Slowest relaxation of a stirred mixture of 4 species

N particles react by
2A ⇌ A + B, k = 2 forward, 4 back
A + C ⇌ A + D, k = 3 forward, 1 back
A + C ⇌ B + C, k = 1 forward, 2 back
A + C ⇌ B + D, k = 6 forward, 4 back
A + D ⇌ B + C, k = 1 forward, 6 back
2C ⇌ C + D, k = 6 forward, 2 back
C + D ⇌ 2D, k = 6 forward, 2 back
at rates k·nn′/N, or k·n(n − 1)/N for like reactants. Bound the master equation's least nonzero decay rate Δ, over all compositions, as N → ∞.

All bounds are rounded outwards (lower ones down, upper ones up). The percentage width comes from the printed bounds.

Write dp/dt = −Hp/N. Detailed balance holds at A:B:C:D = 2:1:1:3, so H is similar to a sum of positive terms hᵢⱼ, one for each pair of particles. It conserves n(C) + n(D). Two particles: H = [[4,−4], [−4,4]] on AA,AB; H = [[10,−1,−2,−4], [−3,2,−6,0], [−1,−1,8,0], [−6,0,0,4]] on AC,AD,BC,BD; H = [[12,−2,0], [−12,8,−4], [0,−6,4]] on CC,CD,DD; and H = 0 on any other pair. So a pair term has norm 16.

Upper bounds. The fractions obey a′ = −2a² + 4ab − 7ac − ad + 8bc + 4bd, b′ = 2a² − 4ab + 7ac + ad − 8bc − 4bd, c′ = −9ac + 2ad − 6bc + 4bd − 6c² − 4cd + 2d², d′ = 9ac − 2ad + 6bc − 4bd + 6c² + 4cd − 2d². Near an equilibrium, linear observables are eigenfunctions up to an error of order 1/√N, so each nonzero eigenvalue x of the linearized dynamics is at least Δ. Among the species present, its matrix is minus the Jacobian. For absent species it is instead minus the rate matrix of one such particle in that background, which counts as lost when a reaction leaves two of them. A search for equilibria with low x gave these examples. By composition A:B:C:D,
0:1:0:0 has [[4,0,0,0], [0,0,0,0], [0,0,8,0], [0,0,0,4]], x(x − 4)²(x − 8) = 0, so Δ ≤ 4.
2:1:0:0 has [[4,−8,0,0], [−4,8,0,0], [0,0,24,−8], [0,0,−24,8]]/3, x²(x − 4)(3x − 32) = 0, so Δ ≤ 4.
0:0:1:3 has [[5,−10,0,0], [−5,10,0,0], [0,0,12,−4], [0,0,−12,4]]/2, x²(2x − 15)(x − 8) = 0, so Δ ≤ 15/2.
12:6:1:3 has [[34,−68,36,−12], [−34,68,−36,12], [3,−6,168,−56], [−3,6,−168,56]]/22, x²(121x² − 1793x + 5604) = 0, so Δ ≤ 4.480.
2:1:1:3 has [[14,−28,6,−2], [−14,28,−6,2], [3,−6,48,−16], [−3,6,−48,16]]/7, x²(49x² − 742x + 2616) = 0, so Δ ≤ (53 − √193)/7 ≤ 5.587.
2:1:2:6 has [[24,−48,6,−2], [−24,48,−6,2], [6,−12,72,−24], [−6,12,−72,24]]/11, x²(121x² − 1848x + 6768) = 0, so Δ ≤ (84 − 12√2)/11 ≤ 6.094.

Lower bounds. H² sums products of pair terms that coincide (≥ 0), share one particle (T) or are disjoint (R ≥ 0). If T + tR ≥ κH for n particles and some fixed t, averaging over the n-subsets of N particles gives T + tR(n − 3)/(N − 3) ≥ κH(N − 2)/(n − 2). For large N the left side is at most H², so Δ ≥ κ/(n − 2). For n = 3, κ is the least generalized eigenvalue away from the zero mode. On the classes of connected states on which H acts:
AAA,AAB,ABB: H = [[12,−8,0], [−12,12,−8], [0,−4,8]], T = [[144,−128,64], [−192,176,−96], [48,−48,32]], κ² − 16κ + 16 = 0, κ = 8 − 4√3
AAC,AAD,ABC,ABD,BBC,BBD: H = [[24,−2,−6,−4,0,0], [−6,8,−6,−4,0,0], [−6,−2,22,−1,−4,−8], [−12,−4,−3,10,−12,0], [0,0,−1,−1,16,0], [0,0,−6,0,0,8]], T = [[382,−16,−190,−66,72,48], [−48,46,−78,−22,72,48], [−190,−26,354,10,−80,−128], [−198,−22,30,94,−192,0], [18,6,−20,−16,128,0], [36,12,−96,0,0,32]], 705κ⁵ − 30028κ⁴ + 429325κ³ − 2353052κ² + 2954528κ + 6570240 = 0, κ = −1.085
ACC,ACD,ADD,BCC,BCD,BDD: H = [[32,−3,0,−4,−4,0], [−18,20,−6,−12,−2,−8], [0,−9,8,0,−6,0], [−2,−1,0,28,−2,0], [−12,−1,−2,−12,20,−4], [0,−6,0,0,−6,12]], T = [[708,−98,18,−96,−138,40], [−588,316,−96,−372,118,−136], [162,−144,64,180,−96,72], [−48,−31,10,516,−50,8], [−414,59,−32,−300,286,−80], [180,−102,36,72,−120,96]], κ = 2.357
CCC,CCD,CDD,DDD: H = [[36,−4,0,0], [−36,28,−8,0], [0,−24,20,−12], [0,0,−12,12]], T = [[936,−176,24,0], [−1584,728,−256,72], [648,−768,472,−240], [0,216,−240,168]], (κ − 8)(κ − 20)(κ − 32) = 0, κ = 8
That proves nothing.
For n = 4, t = 1, κ is the least generalized eigenvalue away from the zero mode. On the classes of connected states on which H acts:
AAAA,AAAB,AABB,ABBB: H = [[24,−12,0,0], [−24,24,−16,0], [0,−12,20,−12], [0,0,−4,12]], T + R = [[672,−480,192,0], [−960,864,−576,192], [288,−432,480,−288], [0,48,−96,96]], (κ − 16)(κ² − 40κ + 96) = 0, κ = 20 − 4√19
the 8 states connected to AAAC: κ = 1.073
the 9 states connected to AACC: κ = 5.982
the 8 states connected to ACCC: κ = 9.087
CCCC,CCCD,CCDD,CDDD,DDDD: H = [[72,−6,0,0,0], [−72,60,−12,0,0], [0,−54,48,−18,0], [0,0,−36,36,−24], [0,0,0,−18,24]], T + R = [[4608,−672,64,0,0], [−8064,3840,−1088,192,0], [3456,−4896,2944,−1248,384], [0,1728,−2496,1920,−1152], [0,0,576,−864,768]], (κ − 16)(3κ − 112)(3κ − 176)(κ − 80) = 0, κ = 16
So Δ ≥ 0.536.

Lower bounds on Δ as n grows. Knabe's version uses only the n-particle gap ε and the pair term's norm, and the other columns are κ/(n − 2):
n | largest matrix | gap ε of H ≥ | Knabe (ε − 16)/(n − 2) | t = 0 | t = 1 | t = 100 | seconds
3 | 6 | 5.933 | none | fails (≈ −1.1) | fails (≈ −1.1) | fails (≈ −1.1) | 0.02
4 | 9 | 9.359 | none | 0.182 | 0.536 | 1.69 | 0.05
5 | 12 | 12.46 | none | 0.758 | 1.30 | 2.66 | 0.06
7 | 20 | 17.46 | 0.292 | 1.07 | 1.89 | 3.48 | 0.1
10 | 36 | 27.6 | 29/20 | 1.07 | 2.45 | 3.88 | 0.2
15 | 72 | 48.95 | 2.53 | 1.07 | 3.15 | 3.986 | 0.3
25 | 182 | 91.28 | 3.27 | 1.07 | 3.61 | 3.9938 | 2

So 3.9938 ≤ Δ ≤ 4, a width of 0.16% of the upper bound. A worst state (uncertified) at n = 25, t = 100 has mean composition ≈0:96:≈0:4%, against 0:100:0:0% for the nearest tied best equilibrium above.